Temple's inequality for the transverse-field Ising model on a triangle with a tail

The bonds ⟨ij⟩ are 1–2, 1–3, 2–3, 3–4. With Pauli matrices, H = Σ J ZᵢZⱼ − Σ h Xᵢ. Enclose the lowest eigenvalue E₀ for
  (a) J = −1; h = 1
  (b) J = 1; h = 2

Bounds on energies and overlaps are rounded outwards (lower ones down, upper ones up). Percentages come from the rounded numbers as printed.

(a) No off-diagonal element is positive, so by Perron–Frobenius some ground state is nonnegative and has every symmetry. Up to the site permutation (1 2), and flipping all spins, the amplitudes (with their weights) are ψ₁ on ↑↑↑↑ (2), ψ₂ on ↓↑↑↑ (4), ψ₃ on ↑↑↓↑ (2), ψ₄ on ↑↑↑↓ (2), ψ₅ on ↓↓↑↑ (2), ψ₆ on ↓↑↓↑ (4). The weight w counts the configurations that share an amplitude. H is symmetric for the squared norm Σ wψ², and ⟨H⟩ = Σ wψ(Hψ)/Σ wψ². On the amplitudes, H acts as
  (Hψ)₁ = −4ψ₁ − 2ψ₂ − ψ₃ − ψ₄
  (Hψ)₂ = −ψ₁ − ψ₅ − 2ψ₆
  (Hψ)₃ = −ψ₁ + 2ψ₃ − ψ₅ − 2ψ₆
  (Hψ)₄ = −ψ₁ − 2ψ₄ − ψ₅ − 2ψ₆
  (Hψ)₅ = −2ψ₂ − ψ₃ − ψ₄
  (Hψ)₆ = −2ψ₂ − ψ₃ − ψ₄ + 2ψ₆

Delete row and column 1. What is left maps (2, 2, 5, 3, 2) to (−7, −3, −17, −11, −7), so none of its levels is below the smallest entry-by-entry ratio of the second vector to the first (Barta). By interlacing, the second level of these equations is at least β = −11/3. Then ⟨(H − E₀)(H − β)⟩ ≥ 0 gives E₀ ≥ ⟨H⟩ − σ²/(β − ⟨H⟩), for a state of variance σ² with ⟨H⟩ < β (Temple), while E₀ ≤ ⟨H⟩.

ψ = (4, 1, 1, 2, 1, 1) has Hψ = (−21, −7, −5, −11, −5, −3), and
  ⟨ψ|ψ⟩ = 32 + 4 + 2 + 8 + 2 + 4 = 52
  ⟨ψ|Hψ⟩ = −168 − 28 − 10 − 44 − 10 − 12 = −272
  ⟨Hψ|Hψ⟩ = 882 + 196 + 50 + 242 + 50 + 36 = 1456
So ⟨H⟩ = −272/52 = −68/13 ≤ −5.2307 and σ² = 1456/52 − (272/52)² ≈ 0.6391. In terms of the three sums, Temple's bound is (β⟨ψ|Hψ⟩ − ⟨Hψ|Hψ⟩)/(β⟨ψ|ψ⟩ − ⟨ψ|Hψ⟩), so E₀ ≥ [−(11/3)·(−272) − 1456]/[−(11/3)·52 + 272] = −344/61 ≥ −5.6394.

ψ = (16, 5, 4, 8, 4, 3) has Hψ = (−86, −26, −18, −42, −22, −16), and
  ⟨ψ|ψ⟩ = 512 + 100 + 32 + 128 + 32 + 36 = 840
  ⟨ψ|Hψ⟩ = −2752 − 520 − 144 − 672 − 176 − 192 = −4456
  ⟨Hψ|Hψ⟩ = 14792 + 2704 + 648 + 3528 + 968 + 1024 = 23664
So ⟨H⟩ = −4456/840 = −557/105 ≤ −5.3047 and σ² = 23664/840 − (4456/840)² ≈ 0.0309. Then E₀ ≥ [−(11/3)·(−4456) − 23664]/[−(11/3)·840 + 4456] = −2747/516 ≥ −5.3237. This state's squared overlap with the ground state is at least (β − ⟨H⟩)/(β − E₀) (Eckart), and so by the lower bound at least 0.988.

Hence −5.3237 ≤ E₀ ≤ −5.3047, a gap of 1.5% of the trial energy's depth below the best unsymmetrized configuration (at −4). Numerically (uncertified) E₀ ≈ −5.3091, so the lower bound has 77% of the slack.

(b) Now
  (Hψ)₁ = 4ψ₁ − 4ψ₂ − 2ψ₃ − 2ψ₄
  (Hψ)₂ = −2ψ₁ − 2ψ₅ − 4ψ₆
  (Hψ)₃ = −2ψ₁ − 2ψ₃ − 2ψ₅ − 4ψ₆
  (Hψ)₄ = −2ψ₁ + 2ψ₄ − 2ψ₅ − 4ψ₆
  (Hψ)₅ = −4ψ₂ − 2ψ₃ − 2ψ₄
  (Hψ)₆ = −4ψ₂ − 2ψ₃ − 2ψ₄ − 2ψ₆

Delete row and column 6. What is left maps (3, 3, 5, 3, 5) to (−16, −16, −26, −10, −28), so β = −28/5.

ψ = (2, 3, 4, 2, 3, 4) has Hψ = (−16, −26, −34, −22, −24, −32), and
  ⟨ψ|ψ⟩ = 8 + 36 + 32 + 8 + 18 + 64 = 166
  ⟨ψ|Hψ⟩ = −64 − 312 − 272 − 88 − 144 − 512 = −1392
  ⟨Hψ|Hψ⟩ = 512 + 2704 + 2312 + 968 + 1152 + 4096 = 11744
So ⟨H⟩ = −1392/166 = −696/83 ≤ −8.3855 and σ² = 11744/166 − (1392/166)² ≈ 0.4297. Then E₀ ≥ [−(28/5)·(−1392) − 11744]/[−(28/5)·166 + 1392] = −2468/289 ≥ −8.5398.

ψ = (4, 6, 8, 5, 6, 8) has Hψ = (−34, −52, −68, −42, −50, −66), and
  ⟨ψ|ψ⟩ = 32 + 144 + 128 + 50 + 72 + 256 = 682
  ⟨ψ|Hψ⟩ = −272 − 1248 − 1088 − 420 − 600 − 2112 = −5740
  ⟨Hψ|Hψ⟩ = 2312 + 10816 + 9248 + 3528 + 5000 + 17424 = 48328
So ⟨H⟩ = −5740/682 = −2870/341 ≤ −8.4164 and σ² = 48328/682 − (5740/682)² ≈ 0.0260. Then E₀ ≥ [−(28/5)·(−5740) − 48328]/[−(28/5)·682 + 5740] = −2890/343 ≥ −8.4257. This state's squared overlap with the ground state is at least 0.996.

Hence −8.4257 ≤ E₀ ≤ −8.4164, a gap of 0.14% of the trial energy's depth below the best unsymmetrized configuration (at −2). Numerically E₀ ≈ −8.41875, so the lower bound has 75% of the slack.